Weighted clusters for the spin-1/2 Heisenberg model on a partly diamond-decorated square-octagon lattice, J = (1, 0.6, 0.5)

Spins 1/2 sit on the infinite square-octagon lattice with each bond of one kind replaced by a bonded pair of sites, each joined to both its ends. Its 2D cell has eight sites (A1 to A4, B1 to B4), and A4(−1,0) is A4 shifted by (−1,0) cells. Each cell's 14 bonds form three symmetry classes:
class 1, J₁ = 1: A1–A3, A1–A4(−1,0), A2–A3(0,−1), A2–A4(−1,−1) (original bonds, making squares)
class 2, J₂ = 0.6: A1–B1, A1–B3, A2–B1, A2–B3, A3–B2, A3–B4, A4–B2, A4–B4 (making squares)
class 3, J₃ = 0.5: B1–B3, B2–B4 (making dimers)
H = Σ J Sᵢ·Sⱼ counts each bond once, with ħ = 1. Bound the ground-state energy per site, e.

Bounds are rounded outwards (lower ones down, upper ones up). Gaps and percentages come from the printed numbers.

Let c₁, c₂, c₃ be the means of ⟨S·S⟩ over each class. Then e = 0.5 c₁ + 0.6 c₂ + 0.125 c₃. Adding angular momenta shows 2c₁ + c₂ ≥ −5/4 on a three-arm star (A1, A3, B1, A4(−1,0)), 2c₁ + 2c₂ ≥ −3/2 on a four-arm star (A1, A3, B1, B3, A4(−1,0)) and 2c₂ + c₃ ≥ −3/4 on a triangle (A2, B1, B3). Multiplying by 0.15, 0.1 and 0.125 and summing gives e ≥ −0.4313.

Any state bounds e from above. These repeat a unit along the given cell vectors, perhaps with commuting or disjoint gates on top, so that interval arithmetic can evaluate them on the infinite lattice.
optimized unit | repeated by | e ≤
eight unentangled spins | (1,0) (0,1) | −0.2437
eight spins with 14 commuting gates exp(−iθSᶻSᶻ), one a bond, in local axes | (1,0) (0,1) | −0.3346
one 16-site cluster | (1,1) (1,−1) | −0.3295
one 16-site cluster joined by three 4-site gates | (1,0) (0,2) | −0.3485

For Anderson's cluster bound, spread one cell's total couplings, 4 for c₁, 4.8 for c₂ and 1 for c₃, over the matching terms in a cluster, to make an operator W. Averaged over its symmetry copies, ⟨W⟩ = 8e in the ground state, so e ≥ λ/8 for its lowest eigenvalue λ. The weights can be tuned, and other terms added with weights that cancel over equivalent places, since neither changes that average. These are six of 46 clusters tried with tuned weights, each the best trade-off of bound and simplicity in its size range, except III, picked as a weaker contrast:
I, A1 with its four neighbours and one further site: A1, B1, B3, A2, A3, A4(−1,0)
II, a class-3 bond with its two neighbours and four further sites: B1, B3, A1, A2, A3, A3(0,−1), A4(−1,0), A4(−1,−1)
III, A1 with its four neighbours and three further sites: A1, A3, A4(−1,0), A2(0,1), B1, B3, B1(0,1), B3(0,1)
IV, A1 with its four neighbours and six further sites: A1, B1, B3, A2, A3, A4(−1,0), A2(0,1), B2, B4, B2(−1,0), B4(−1,0)
V, A1 with its four neighbours and eight further sites: A1, B1, B3, A2, A3, A4(−1,0), A2(0,1), B1(0,1), B3(0,1), B2, B4, B2(−1,0), B4(−1,0)
VI, a class-1 square with its eight neighbours and four further sites: A1, A3, A2(0,1), A4(−1,0), B1, B2, B3, B4, B1(0,1), B2(−1,0), B3(0,1), B4(−1,0), A2, A4, A1(0,1), A3(−1,0)

The table has certified lower bounds on e, with the number of free weights in brackets. The gap is from a row's best bound to the best trial state's energy, relative to that energy's magnitude, 0.3485.
cluster | sites | bonds by class | equal weights | tuned weights | added pair terms | added four-site terms | gap | seconds
I | 6 | 2+4+1 | −0.4169 | −0.3823 (1) | none free | none free | 9.7% | <0.1
II | 8 | 4+4+1 | −0.3749 | none free | none free | none free | 7.6% | 0.2
III | 8 | 4+4+2 | −0.3784 | none free | −0.3697 (1) | none free | 6.1% | 0.4
IV | 11 | 4+8+3 | −0.3953 | −0.3683 (4) | −0.3645 (8) | −0.3644 (65) | 4.6% | 2
V | 13 | 4+10+4 | −0.3843 | −0.3657 (6) | −0.3639 (16) | not run | 4.4% | 1
VI | 16 | 4+16+4 | −0.4048 | −0.3628 (1) | none free | not run | 4.1% | 10
On VI, tuned weights close 75% of the gap from −0.4048 and added pair terms none.

Number the sites of VI from 1 to 16. Each row's terms share its weight evenly.
for | terms | equal weight | mean in a ground state of that W | tuned weight
c₁ | 1–2, 1–4, 2–3, 3–4 | 4 | −0.433 | 4
c₂ | 1–5, 1–7, 2–6, 2–8, 3–9, 3–11, 4–10, 4–12 | 2.4 | −0.235 | 4.4
c₂ | 5–13, 6–14, 7–13, 8–14, 9–15, 10–16, 11–15, 12–16 | 2.4 | −0.495 | 0.4
c₃ | 5–7, 6–8, 9–11, 10–12 | 1 | 0.250 | 1
Equal weights let c₂ be −0.495 on 5–13 but −0.235 on the equivalent 1–5. Tuning gives these two terms the weights 0.050 and 0.55, and both means become −0.374 in a mixture of the tuned W's lowest states. For total Sᶻ = 0, 1, 2, 3, 4, W's lowest levels are −2.9024, −2.8795, −2.8313, −2.7327, −2.5739, and no other sector goes below the least of them. With these rounded weights, interval Cholesky factorization proves W ≥ −2.9024, so e ≥ −0.3628.

So −0.3628 ≤ e ≤ −0.3485, which is 0.1048 to 0.1191 below the unentangled state's −0.2437. Diagonalizing 16 sites with periods (1,1) (1,−1) gives an uncertified −0.3624.
uncertified mean | optimum of cluster VI | best trial state | difference × coefficient in e
c₁ | −0.3388 | −0.3403 | −0.0008
c₂ | −0.3743 | −0.3493 | 0.0150
c₃ | 0.2500 | 0.2500 | 0.0000
The last column adds up to 0.0142, which differs from cluster VI's gap of 0.0143 owing to rounding.

Retuning cluster V, without added terms, at other values of J₃ gives these bounds, beside its uncertified means:
J₃ | e ≥ | c₁ | c₂ | c₃
−0.1 | −0.4032 | −0.33 | −0.38 | 0.25
0.1 | −0.3907 | −0.33 | −0.38 | 0.25
0.3 | −0.3782 | −0.33 | −0.38 | 0.25
0.7 | −0.3813 | −0.50 | 0.00 | −0.75
0.9 | −0.4188 | −0.50 | 0.00 | −0.75
1.3 | −0.4938 | −0.50 | 0.00 | −0.75
Used as a trial state at another J₃, the original ground state has energy e + (0.25 c₃)(J₃ − 0.5), which can't be below that row's bound. Since e ≤ −0.3485, J₃ = 0.7 gives c₃ ≥ (−0.3813 + 0.3485)/0.05 ≥ −0.656.